First stop band for sound in a laminate of three layers

Longitudinal waves cross an infinite laminate of period 1, obeying −(p u′)′ = λ w u with λ = (2πν)². Its layers have thicknesses d = 0.2, 0.7 and 0.1, moduli p = 5, 2 and 10, and densities w = 1, 2 and 1.5. Bound the frequencies ν₁ and ν₂ at the edges of the first gap.

Bounds are rounded outwards (lower ones down, upper ones up). Percentages come from the printed numbers, and those after “at least” are rounded down.

The edges are the two lowest antiperiodic eigenvalues λⱼ = 1/xⱼ, and by Hadamard's theorem the period's transfer matrix has (2 + tr T)/4 = Π(1 − λxⱼ). A layer with r = d/p, m = wd and φ² = λrm multiplies (u, pu′) by [[cos φ, r sin φ/φ], [−λm sin φ/φ, cos φ]]. The running product T is a power series with exact rational coefficients, shown here cut short and rounded:

through layer | r | m | T₁₁ | T₁₂ | T₂₁ | T₂₂
1 | 0.04 | 0.2 | 1 − 0.004λ + 2.6667×10⁻⁶λ² | 0.04 − 5.3333×10⁻⁵λ | −0.2λ + 0.00026667λ² | 1 − 0.004λ + 2.6667×10⁻⁶λ²
2 | 0.35 | 1.4 | 1 − 0.319λ + 0.016797λ² | 0.39 − 0.039837λ | −1.6λ + 0.1692λ² | 1 − 0.305λ + 0.015635λ²
3 | 0.01 | 0.15 | 1 − 0.33575λ + 0.018732λ² | 0.4 − 0.043182λ | −1.75λ + 0.21829λ² | 1 − 0.36425λ + 0.021854λ²

The full, unrounded product has
(2 + tr T)/4 ≈ 1 − 0.175 λ + 0.010146495 λ² − 0.00023448599 λ³ + 2.8963636×10⁻⁶ λ⁴ − 2.2224046×10⁻⁸ λ⁵ + …

The xⱼ are the Green's operator's eigenvalues, all positive, and Newton's identities give its traces sₙ = Σ xⱼⁿ:
s₁ = Σr Σm/4 = 0.4×1.75/4 = 0.175
s₂ ≈ 0.175 s₁ − 0.010146495 × 2 ≈ 0.010332010
s₃ ≈ 0.175 s₂ − 0.010146495 s₁ + 0.00023448599 × 3 ≈ 0.00073592310
s₄ ≈ 0.175 s₃ − 0.010146495 s₂ + 0.00023448599 s₁ − 2.8963636×10⁻⁶ × 4 ≈ 5.3402449×10⁻⁵
s₅ ≈ 0.175 s₄ − 0.010146495 s₃ + 0.00023448599 s₂ − 2.8963636×10⁻⁶ s₁ + 2.2224046×10⁻⁸ × 5 ≈ 3.9053567×10⁻⁶

Since x₁ ≤ s₁, ν₁ ≥ 0.380 (Lyapunov, Krein). The ratio sₙ/sₙ₋₁ bounds x₁ from below, being a weighted mean of the xⱼ. Likewise the roots of (s₃ − xs₂)(s₅ − xs₄) = (s₄ − xs₃)² are Ritz values, and bound x₁ and x₂ from below. From these s₂ to s₅, x² − 0.1032350x + 0.002184529 ≈ 0, so x₁ ≥ 0.073522 and x₂ ≥ 0.0297. Each leaves less of s₅ for the other: x₁⁵ + x₂⁵ ≤ s₅, with x₂ ≤ x₁, gives x₁ ≤ 0.082760 and x₂ ≤ 0.0707. The exact traces confirm all four. Without rounding, in terms of ν = 1/(2π√x), and ending at other traces, against a true gap of about 0.05172 (uncertified, from the roots of 2 + tr T):

last trace | ν₁ | ν₂ | share of the gap proved
1 | ≥ 0.380 | ≥ 0.538 | none
2 | [0.499, 0.656] | ≥ 0.593 | none
3 | [0.529, 0.597] | ≥ 0.594 | none
4 | [0.544, 0.591] | [0.597, 1.998] | 11.6%
5 | [0.553, 0.587] | [0.598, 0.924] | 21.3%
6 | [0.565, 0.580] | [0.607, 0.661] | 52.2%
7 | [0.5716, 0.5739] | [0.6204, 0.6284] | 89.9%
8 | [0.57258, 0.57282] | [0.6238, 0.6249] | 98.6%
9 | [0.572679, 0.572704] | [0.62434, 0.62447] | 99.8%

Nine traces take 32 ms and forbid 0.572704 < ν < 0.62434, a band 8.6% as wide as its central frequency. By their upper bounds, the two edges supply at least 44% and 37% of s₁, and 62% and 37% of s₃. The travel time is Σ√(rm) ≈ 0.0894 + 0.700 + 0.0387, so Bragg's condition gives ν ≈ 0.604, inside the gap.